Laser alignment of bromoborane at 50 GW/cm²

Treat bromoborane (SMILES BBr) as a rigid rotor with polarizabilities 7.2, 5.06 and 4.56 Å³ along its principal axes of inertia a, b and c (B3LYP/def2-TZVPPD), in a linearly polarized, nonresonant laser. With no angular momentum about the polarization, a state is a function of the polarization's direction n = (x, y, z) in that frame. In GHz, with L = −i n×∇ on the unit sphere, rounded rotational constants, a coupling of 0.3163 per Å³·GW/cm² and an isotropic shift dropped,

H = 229.2 L_x² + 11.3 L_y² + 10.77 L_z² − 41.8x² − 7.9y².

Ignoring nuclear spin, bound the ground level E, the distance δ to the lowest level that is odd under n → −n, and the alignment ⟨x²⟩. All claims are about this model, not about experiment.

Bounds, including derived ones, are rounded outwards (lower ones down, upper ones up). Percentages come from the printed numbers.

Write X = x², Y = y² and Z = z², so that X + Y + Z = 1. Since ‖(iL_x − w·yz)ψ‖² ≥ 0, L_x² ≥ w(Z − Y) − w²YZ for any real w, and cyclically for the other axes. The choices w = (−0.0144, 1.133, −1.118) give

229.2 L_x² ≥ −3.30048(Z − Y) − 0.047526912YZ,
11.3 L_y² ≥ 12.8029(X − Z) − 14.5056857ZX,
10.77 L_z² ≥ −12.04086(Y − X) − 13.46168148XY,

so H ≥ U ≈ −16.956X − 16.64Y − 16.103Z − 0.048YZ − 14.506ZX − 13.462XY. A quadratic on a triangle is lowest at a corner, or at a stationary point of an edge or of the inside. The corners give −16.956, −16.640 and −16.103, and the stationary points −20.169 at (0.529, 0, 0.471), −20.166 at (0.512, 0.488, 0) and −20.169 at (0.525, 0.124, 0.352). Hence E ≥ −20.17, where the potential alone gives −41.8.

The table shows what each square is worth, with the other w's optimized again. If the w's add to zero, U is the local energy of the exponential of a quadratic form, as in Barta's method. Slack is the distance to the best upper bound below, −18.668473, relative to the zero-point energy 23.1.

choice | bound | slack
all three free | −20.17 | 6.5%
sum zero: (−0.0144, 1.13, −1.1156) | −20.17 | 6.5%
without 229.2 L_x² | −20.30 | 7.1%
without 11.3 L_y² | −24.19 | 24%
without 10.77 L_z² | −23.95 | 23%

Here the third free parameter gains almost nothing over Barta's form.

From above, a constant has energy −49.7/3, so E ≤ −16.56, too high by 9.1% of the zero-point energy. To converge, keep the spherical harmonics of one parity up to degree J (Ritz's upper bound), and among the rest replace the potential by −41.8. That lowers H and leaves only degree J + 2 coupled, while higher degrees lie above 10.77(J + 4)(J + 5) − 41.8.

J (even, odd) | E | odd level | δ | time
0, 1 | [−19.5, −16.5] | [−5.7, −4.5] | [10.8, 15.0] | 10 ms
2, 3 | [−18.670, −18.654] | [−5.4509, −5.4485] | [13.203, 13.222] | 10 ms
4, 5 | [−18.668488, −18.668473] | [−5.4506967, −5.4506955] | [13.2177, 13.2178] | 20 ms

This passes the three squares at J = 0. Without the laser δ would be 22.07, so it is now 0.60 of that. E is concave in the coefficient 41.8 of −x², with slope −⟨x²⟩. It is at least −18.48969 at 41.4 and −18.8478 at 42.2, and at most −18.66847 midway. So (−18.48969 + 18.66847)/0.4 ≤ ⟨x²⟩ ≤ (−18.66847 + 18.8478)/0.4, and the a axis of bromoborane has 0.4469 ≤ ⟨x²⟩ ≤ 0.4484. The last Ritz state has means (0.448, 0.277, 0.275) for (X, Y, Z), uncertified.

Gaps and ratios use the printed bounds unless stated. Intermediate decimals and uncertified values are each rounded from full precision.